Intermediate Hamiltonians for a spiked oscillator

In the continuum in three dimensions, H = −∇² + V(r) (ħ = 1, mass ½), with V(r) = r² + 0.1/r^(3/2). Bound the lowest level E with ℓ = 2 and with ℓ = 3, by splitting off a solvable harmonic Hamiltonian H₀ and projecting the rest on N functions. Errors, in brackets, are relative to the kinetic energy.

Bounds are rounded outwards (lower ones down, upper ones up). Errors come from the printed numbers.

Write H = H₀ + W with W > 0. By Cauchy–Schwarz, W ≥ Σ|i⟩(B⁻¹)ᵢⱼ⟨j| for any N functions, where Bᵢⱼ = ⟨i|1/W|j⟩. Bazley takes H₀'s lowest eigenstates, so the levels are bounded below by those of an N×N matrix, but capped at the first level of H₀ that is left out. Ritz's upper bound uses ⟨i|W|j⟩ in place of B⁻¹. Integrals and eigenvalues are enclosed in interval arithmetic, and errors are measured from the middle of a validated node count's interval. The tables give that matrix's lowest eigenvalue, the cap, and the resulting bounds.

For ℓ = 2, 7.04827682 < E < 7.04827684, with a kinetic energy near 3.48, and the next level is between 11.045708 and 11.045709, with a kinetic energy near 5.48. The base potential r² leaves W = 0.1/r^(3/2). H₀'s levels begin 7, 11 and 15, and its first two reduced radial functions are r³e^(−r²/2) and (1 − 2r²/7)r³e^(−r²/2). In the first, ⟨1/W⟩ ≈ 24.9299, whose inverse 0.0401125 replaces ⟨W⟩ ≈ 0.0483957. For N = 2, with normalized functions, B ≈ [[24.9299, −9.99420], [−9.99420, 34.2786]] and B⁻¹ ≈ [[0.0454215, 0.0132430], [0.0132430, 0.0330338]].
N | matrix's lowest | cap | lower | Ritz | lower, next level
1 | 7.04011 | 11 | 7.0401 (0.23%) | 7.04840 (0.0035%) | 11.000 (0.83%)
2 | 7.04538 | 15 | 7.0453 (0.086%) | 7.048302 (0.00072%) | 11.033 (0.23%)
3 | 7.046896 | 19 | 7.0468 (0.042%) | 7.0482859 (0.00026%) | 11.0401 (0.10%)
4 | 7.047504 | 23 | 7.04750 (0.022%) | 7.0482811 (0.00012%) | 11.0426 (0.057%)
6 | 7.047958 | 31 | 7.04795 (0.0094%) | 7.0482783 (0.000042%) | 11.0445 (0.022%)

Lowering the base to r² − 6 makes W more nearly constant, but lowers the caps. In its lowest state, ⟨1/W⟩ ≈ 0.165336067, whose inverse 6.0482871 replaces ⟨W⟩ ≈ 6.04840. For N = 2, with normalized functions, B ≈ [[0.165336067, −0.000528003538], [−0.000528003538, 0.165410910]] and B⁻¹ ≈ [[6.0483487, 0.019306765], [0.019306765, 6.0456121]].
N | matrix's lowest | cap | lower | Ritz | lower, next level
1 | 7.0482871 | 5 | 5.00 (59%) | 7.04840 (0.0035%) | 5.00 (110%)
2 | 7.0482555 | 9 | 7.048255 (0.00063%) | 7.048302 (0.00072%) | 9.00 (37%)
3 | 7.0482605 | 13 | 7.048260 (0.00048%) | 7.0482859 (0.00026%) | 11.045658 (0.00092%)
4 | 7.0482651 | 17 | 7.048265 (0.00034%) | 7.0482811 (0.00012%) | 11.045668 (0.00074%)
6 | 7.04827024 | 25 | 7.0482702 (0.00019%) | 7.0482783 (0.000042%) | 11.045684 (0.00045%)
The cap sets the lower bound on E at N = 1.
The lowered base gives the better lower bound on E at N = 2, 3, 4 and 6.

For ℓ = 3, 9.03797115 < E < 9.03797116, with a kinetic energy near 4.49, and the next level is between 13.036395 and 13.036396, with a kinetic energy near 6.49. With the base r², H₀'s levels begin 9, 13 and 17, and its first two reduced radial functions are r⁴e^(−r²/2) and (1 − 2r²/9)r⁴e^(−r²/2). In the first, ⟨1/W⟩ ≈ 30.2720, whose inverse 0.0330338 replaces ⟨W⟩ ≈ 0.0380252. For N = 2, with normalized functions, B ≈ [[30.2720, −10.7028], [−10.7028, 39.1014]] and B⁻¹ ≈ [[0.0365732, 0.0100108], [0.0100108, 0.0283147]].
N | matrix's lowest | cap | lower | Ritz | lower, next level
1 | 9.03303 | 13 | 9.0330 (0.11%) | 9.038026 (0.0012%) | 13.000 (0.56%)
2 | 9.03655 | 17 | 9.0365 (0.033%) | 9.0379801 (0.00020%) | 13.0283 (0.12%)
3 | 9.037401 | 21 | 9.03740 (0.013%) | 9.0379739 (0.000061%) | 13.0334 (0.046%)
4 | 9.037696 | 25 | 9.03769 (0.0063%) | 9.0379723 (0.000026%) | 13.0350 (0.022%)
6 | 9.0378819 | 33 | 9.037881 (0.0020%) | 9.03797143 (6.1×10⁻⁶%) | 13.03596 (0.0067%)

Lowering the base to r² − 6 makes W more nearly constant, but lowers the caps. In its lowest state, ⟨1/W⟩ ≈ 0.165618297, whose inverse 6.03798021 replaces ⟨W⟩ ≈ 6.0380252. For N = 2, with normalized functions, B ≈ [[0.1656182972, −0.0003678923231], [−0.0003678923231, 0.1656635888]] and B⁻¹ ≈ [[6.03800999, 0.0134087251], [0.0134087251, 6.03635923]].
N | matrix's lowest | cap | lower | Ritz | lower, next level
1 | 9.03798021 | 7 | 7.00 (45%) | 9.038026 (0.0012%) | 7.00 (93%)
2 | 9.03796502 | 11 | 9.0379650 (0.00014%) | 9.0379801 (0.00020%) | 11.00 (31%)
3 | 9.03796702 | 15 | 9.0379670 (0.000093%) | 9.0379739 (0.000061%) | 13.036380 (0.00024%)
The cap sets the lower bound on E at N = 1.
The lowered base gives the better lower bound on E at N = 2 and 3.